A conformal image of the disc, of degree 9 and with twofold symmetry

The region is the image of |z| < 1 under f = z + z³/3 + 3z⁵/20 + 3z⁷/28 + z⁹/18. Bound the lowest eigenvalue λ of the continuum −∇² with a hard wall.

Bounds are rounded outwards (lower ones down, upper ones up). Gaps and percentages come from the printed bounds.

Here f′ = 1 + z² + 3z⁴/4 + 3z⁶/4 + z⁸/2. As (1 − z²)f′ = 1 − z⁴/4 − z⁸/4 − z¹⁰/2 has a positive real part, f is close-to-convex and so one-to-one (Kaplan). Pulled back to the disc, with z = r exp(iθ), the problem is −∇²ψ = λ|f′|²ψ. The area is π(1 + 1/3 + 9/80 + 9/112 + 1/36) ≤ 1.55397π, so with j = 2.4048255…, Faber–Krahn gives λ ≥ j²/1.55397 ≥ 3.721. The trial state 1 − r² gives λ ≤ 1/(1/6 + 1/60 + 3/1120 + 1/896 + 1/3960) ≤ 5.337. The torsion function solves −∇²w₁ = |f′|² term by term:

source | term of w₁ | ∫source×w₁/π
1 | (1 − r²)/4 | 0.153726
r⁴ | (1 − r⁶)/36 | 0.027497
9r⁸/16 | 9(1 − r¹⁰)/1600 | 0.006420
9r¹²/16 | 9(1 − r¹⁴)/3136 | 0.003519
r¹⁶/4 | (1 − r¹⁸)/1296 | 0.000989
2r² × cos 2θ | (r² − r⁴)/6 × cos 2θ | 183/8960
3r⁶/2 × cos 2θ | (r² − r⁸)/40 × cos 2θ | 0.006436
9r¹⁰/8 × cos 2θ | 9(r² − r¹²)/1120 × cos 2θ | 0.002665
3r¹⁴/4 × cos 2θ | (r² − r¹⁶)/336 × cos 2θ | 0.001129
3r⁴/2 × cos 4θ | 3(r⁴ − r⁶)/40 × cos 4θ | 0.003192
3r⁸/2 × cos 4θ | (r⁴ − r¹⁰)/56 × cos 4θ | 0.001764
3r¹²/4 × cos 4θ | (r⁴ − r¹⁴)/240 × cos 4θ | 0.000561
3r⁶/2 × cos 6θ | 3(r⁶ − r⁸)/56 × cos 6θ | 0.001015
r¹⁰ × cos 6θ | (r⁶ − r¹²)/108 × cos 6θ | 0.000426
r⁸ × cos 8θ | (r⁸ − r¹⁰)/36 × cos 8θ | 1/6480

The last column adds up to m₁ ≤ 0.22992. The disc with the same torsional rigidity πm₁ has a lower level (Kohler-Jobin), so λ ≥ j²/√(8m₁) ≥ 4.2641. Iterate −∇²wₙ₊₁ = |f′|²wₙ exactly, with mₙ = ∫|f′|²wₙ/π and m₀ = area/π. Then wₙ has the energy m₂ₙ₋₁/m₂ₙ, an upper bound, and the variance m₂ₙ₋₂/m₂ₙ − (m₂ₙ₋₁/m₂ₙ)². From below, Payne–Rayner's (∫ψ)² ≥ (4π/λ)∫ψ² gives λ²ⁿ⁺¹ ≥ 4/m₂ₙ, and Temple can use λ₂ ≥ 7.44, twice Faber–Krahn's bound (Krahn–Szegő).

n | m₂ₙ₋₁ | m₂ₙ | variance | Payne–Rayner | Temple | upper | Temple's gap/upper | time so far
1 | 0.229919 | 0.0450067 | 8.43 | 4.4626 | 1.492 | 5.109 | 71% | 4 ms
2 | 0.00911659 | 0.00186137 | 0.191 | 4.6392 | 4.822 | 4.898 | 1.6% | 20 ms
3 | 0.000380968 | 7.80395×10⁻⁵ | 0.0203 | 4.7078 | 4.8738 | 4.8818 | 0.16% | 90 ms

The best mixtures of the first two, three and four iterates put λ in [4.841, 4.887], [4.8781, 4.8794] and [4.879281, 4.879286]. Against the last upper bound, Faber–Krahn is 24% too low, and Kohler-Jobin 13%.